Order of two Bloch levels at M in a simple cubic lattice with space group Pm3̄n

A particle in the infinite continuum has H = −∇² + V, with

V = 0.5 C₁ + 0.4 C₂
C₁ = cos(x + y) + cos(x − y) + cyclic
C₂ = cos 2x cos y − cos 2x cos z + cyclic

Lengths are in units of a/2π and energies of (2πħ/a)²/2m, for a cube of side a. Reciprocal vectors G = (h, j, l) have integer entries, and |G|² = h² + j² + l².

At Bloch vector k = (1/2, 1/2, 0), sector A is even under (x, y, z) → (−y + π, −x + π, z + π) and (x, y, −z), and odd under (−x, y, z). Sector B is even under (−x, y, z), (x, −y, z) and (x, y, −z). Bound their lowest levels, E_A and E_B, and Δ = E_B − E_A. “+ cyclic” adds the two images, under x → y → z → x, of all the terms before it in its sum.

Bounds are rounded outwards (lower ones down, upper ones up), and each term in a sum's upper bound is rounded up. Percentages, and bounds on Δ for this V, come from the printed numbers.

Term by term V ≥ −(0.5×6 + 0.4×6) = −5.4, and subdividing the cell proves V ≥ v = −2.61.

Sector A has symmetrized waves of kinetic energy 0.5, 2.5, 3.5, …, of which nine are needed.

function | kinetic energy t | mean square
f₁ = sin(x/2) cos(y/2) | 0.5 | 1/4
f₂ = sin(3x/2) cos(y/2) − sin(x/2) cos(3y/2) | 2.5 | 1/2
f₃ = sin(3x/2) cos(y/2) cos z + sin(x/2) cos(3y/2) cos z | 3.5 | 1/4
f₄ = sin(3x/2) cos(3y/2) | 4.5 | 1/4
f₅ = sin(x/2) cos(y/2) cos 2z | 4.5 | 1/8
f₆ = sin(5x/2) cos(y/2) + sin(x/2) cos(5y/2) | 6.5 | 1/2
f₇ = sin(3x/2) cos(y/2) cos 2z − sin(x/2) cos(3y/2) cos 2z | 6.5 | 1/4
f₈ = sin(5x/2) cos(y/2) cos z − sin(x/2) cos(5y/2) cos z | 7.5 | 1/4
f₉ = sin(5x/2) cos(3y/2) − sin(3x/2) cos(5y/2) | 8.5 | 1/2

C₁f₁ = −(1/2) f₁ + (1/2) f₂ + f₃ + (1/2) f₄
C₂f₁ = −(1/4) f₂ + (1/2) f₃ − (1/2) f₄ − f₅ + (1/4) f₆ + (1/2) f₇ − (1/2) f₈ + (1/4) f₉
Vf₁ = −0.25 f₁ + 0.15 f₂ + 0.7 f₃ + 0.05 f₄ − 0.4 f₅ + 0.1 f₆ + 0.2 f₇ − 0.2 f₈ + 0.1 f₉

So f₁ has energy θ = 0.5 − 0.25 = 0.25, and squared couplings (after normalization) w₂ = 0.15²×2 = 0.045, w₃ = 0.7² = 0.49, w₄ = 0.05² = 0.0025, w₅ = 0.4²/2 = 0.08, w₆ = 0.1²×2 = 0.02, w₇ = 0.2² = 0.04, w₈ = 0.2² = 0.04 and w₉ = 0.1²×2 = 0.02. W = V − v is nonnegative with mean 2.36 in f₁, so Cauchy–Schwarz gives W ≥ |Wf₁⟩⟨Wf₁|/⟨f₁, Wf₁⟩ (Aronszajn). This rank-one term lifts the lowest level of −∇² + v from −2.11 to at least E, for any E between that and the next level, −0.11, at which Σ w/(t + v − E) ≤ 2.36²/(E + 2.11) − 2.36. At E = −0.3 the left side is 0.045/0.19 + 0.49/1.19 + 0.0825/2.19 + 0.06/4.19 + 0.04/5.19 + 0.02/6.19 ≤ 0.237 + 0.412 + 0.038 + 0.015 + 0.008 + 0.004 = 0.714 and the right is at least 0.717, so E_A ≥ −0.3. V averages −0.05 in f₃, so f₁ + u f₃ has energy (0.25 + 1.4 u + 3.45 u²)/(1 + u²), and u = −0.21 gives E_A ≤ 0.11.

Sector B starts at t = 0.5, 1.5, 2.5, …, of which 15 are needed.

function | t | mean square
g₁ = cos(x/2) cos(y/2) | 0.5 | 1/4
g₂ = cos(x/2) cos(y/2) cos z | 1.5 | 1/8
g₃ = cos(3x/2) cos(y/2) | 2.5 | 1/4
g₄ = cos(x/2) cos(3y/2) | 2.5 | 1/4
g₅ = cos(3x/2) cos(y/2) cos z | 3.5 | 1/8
g₆ = cos(x/2) cos(3y/2) cos z | 3.5 | 1/8
g₇ = cos(3x/2) cos(3y/2) | 4.5 | 1/4
g₈ = cos(5x/2) cos(y/2) | 6.5 | 1/4
g₉ = cos(3x/2) cos(y/2) cos 2z | 6.5 | 1/8
g₁₀ = cos(x/2) cos(5y/2) | 6.5 | 1/4
g₁₁ = cos(x/2) cos(3y/2) cos 2z | 6.5 | 1/8
g₁₂ = cos(5x/2) cos(y/2) cos z | 7.5 | 1/8
g₁₃ = cos(x/2) cos(5y/2) cos z | 7.5 | 1/8
g₁₄ = cos(5x/2) cos(3y/2) | 8.5 | 1/4
g₁₅ = cos(3x/2) cos(5y/2) | 8.5 | 1/4

C₁g₁ = (1/2) g₁ + 2 g₂ + (1/2) g₃ + (1/2) g₄ + g₅ + g₆ + (1/2) g₇
C₂g₁ = (1/4) g₃ − (1/4) g₄ − (1/2) g₅ + (1/2) g₆ + (1/4) g₈ + (1/2) g₉ − (1/4) g₁₀ − (1/2) g₁₁ − (1/2) g₁₂ + (1/2) g₁₃ + (1/4) g₁₄ − (1/4) g₁₅
Vg₁ = 0.25 g₁ + g₂ + 0.35 g₃ + 0.15 g₄ + 0.3 g₅ + 0.7 g₆ + 0.25 g₇ + 0.1 g₈ + 0.2 g₉ − 0.1 g₁₀ − 0.2 g₁₁ − 0.2 g₁₂ + 0.2 g₁₃ + 0.1 g₁₄ − 0.1 g₁₅

Here θ = 0.5 + 0.25 = 0.75, and w₂ = 1²/2 = 0.5, w₃ = 0.35² = 0.1225, w₄ = 0.15² = 0.0225, w₅ = 0.3²/2 = 0.045, w₆ = 0.7²/2 = 0.245, w₇ = 0.25² = 0.0625, w₈ = 0.1² = 0.01, w₉ = 0.2²/2 = 0.02, w₁₀ = 0.1² = 0.01, w₁₁ = 0.2²/2 = 0.02, w₁₂ = 0.2²/2 = 0.02, w₁₃ = 0.2²/2 = 0.02, w₁₄ = 0.1² = 0.01 and w₁₅ = 0.1² = 0.01. Now W has mean 2.86, and E = −1.2 lies between −2.11 and −1.11. The sum is 0.5/0.09 + 0.145/1.09 + 0.29/2.09 + 0.0625/3.09 + 0.06/5.09 + 0.04/6.09 + 0.02/7.09 ≤ 5.556 + 0.134 + 0.139 + 0.021 + 0.012 + 0.007 + 0.003 = 5.872, against 2.86²/0.91 − 2.86 ≥ 6.128, so E_B ≥ −1.2. V averages 0.25 in g₂, so g₁ + u g₂ has energy (0.75 + u + 0.875 u²)/(1 + 0.5 u²), and u = −0.73 gives E_B ≤ 0.39.

So far −1.31 ≤ Δ ≤ 0.69, which leaves the order open. Now let P project on a sector's n functions of least kinetic energy, listed above or not. Ritz's upper bound ignores the rest. Schur's lower bound keeps the couplings to them, but lowers V to −2.61 among them. Aronszajn's lowers W = V + 2.61 ≥ 0 to WP(PWP)⁻¹PW, and also bounds the second level, which Temple's inequality needs.

sector | n | Ritz (upper) | Schur | Aronszajn | Temple | (upper − best lower)/splitting | time
A | 1 | 0.25 | −0.38 | −0.30 | no bound | 297% | 5 ms
A | 3 | 0.10 | −0.03 | −0.01 | −0.10 | 59% | 5 ms
A | 7 | 0.053 | 0.022 | 0.024 | −0.020 | 16% | 5 ms
A | 16 | 0.03114 | 0.03066 | 0.03068 | 0.02831 | 0.25% | 5 ms
A | 37 | 0.0307307 | 0.0307266 | 0.0307267 | 0.0306892 | 0.0022% | 9 ms
A | 84 | 0.03072702 | 0.03072701 | 0.03072701 | 0.03072697 | 5.4×10⁻⁶% | 21 ms
B | 1 | 0.75 | −1.39 | −1.20 | no bound | 1054% | 4 ms
B | 4 | 0.36 | 0.00 | 0.05 | −1.07 | 168% | 6 ms
B | 9 | 0.261 | 0.194 | 0.198 | 0.043 | 34% | 5 ms
B | 21 | 0.2185 | 0.2150 | 0.2151 | 0.1961 | 1.8% | 7 ms
B | 52 | 0.215732 | 0.215686 | 0.215687 | 0.215102 | 0.024% | 15 ms
B | 119 | 0.21569056 | 0.21569048 | 0.21569048 | 0.21568886 | 4.3×10⁻⁵% | 42 ms

Hence 0.18496346 ≤ Δ ≤ 0.18496355, and A is lower. Among all the levels at this k (uncertified), E_A is band 2 and E_B is shared by bands 3 and 4.

First-order perturbation theory gives Δ = 0.5. Second order gives 0.25 − 0.045/2 − 0.49/3 − 0.0825/4 − 0.06/6 − 0.04/7 − 0.02/8 ≈ 0.0253 for A, which is provably too low, by about 2.9% of |Δ|. For B it gives 0.75 − 0.5/1 − 0.145/2 − 0.29/3 − 0.0625/4 − 0.06/6 − 0.04/7 − 0.02/8 ≈ 0.0470, which is provably too low, by about 91% of |Δ|.

By Hellmann–Feynman, ⟨C⟩ is a level's slope in that term's amplitude. The means in the converged states are uncertified, and the last column is proved.

term | mean in f₁ | in state A | in g₁ | in state B | Δ without the term
C₁ | −1/2 | −0.98 | 1/2 | −0.92 | [0.0278, 0.0279]
C₂ | 0 | −0.50 | 0 | −0.56 | [0.203, 0.204]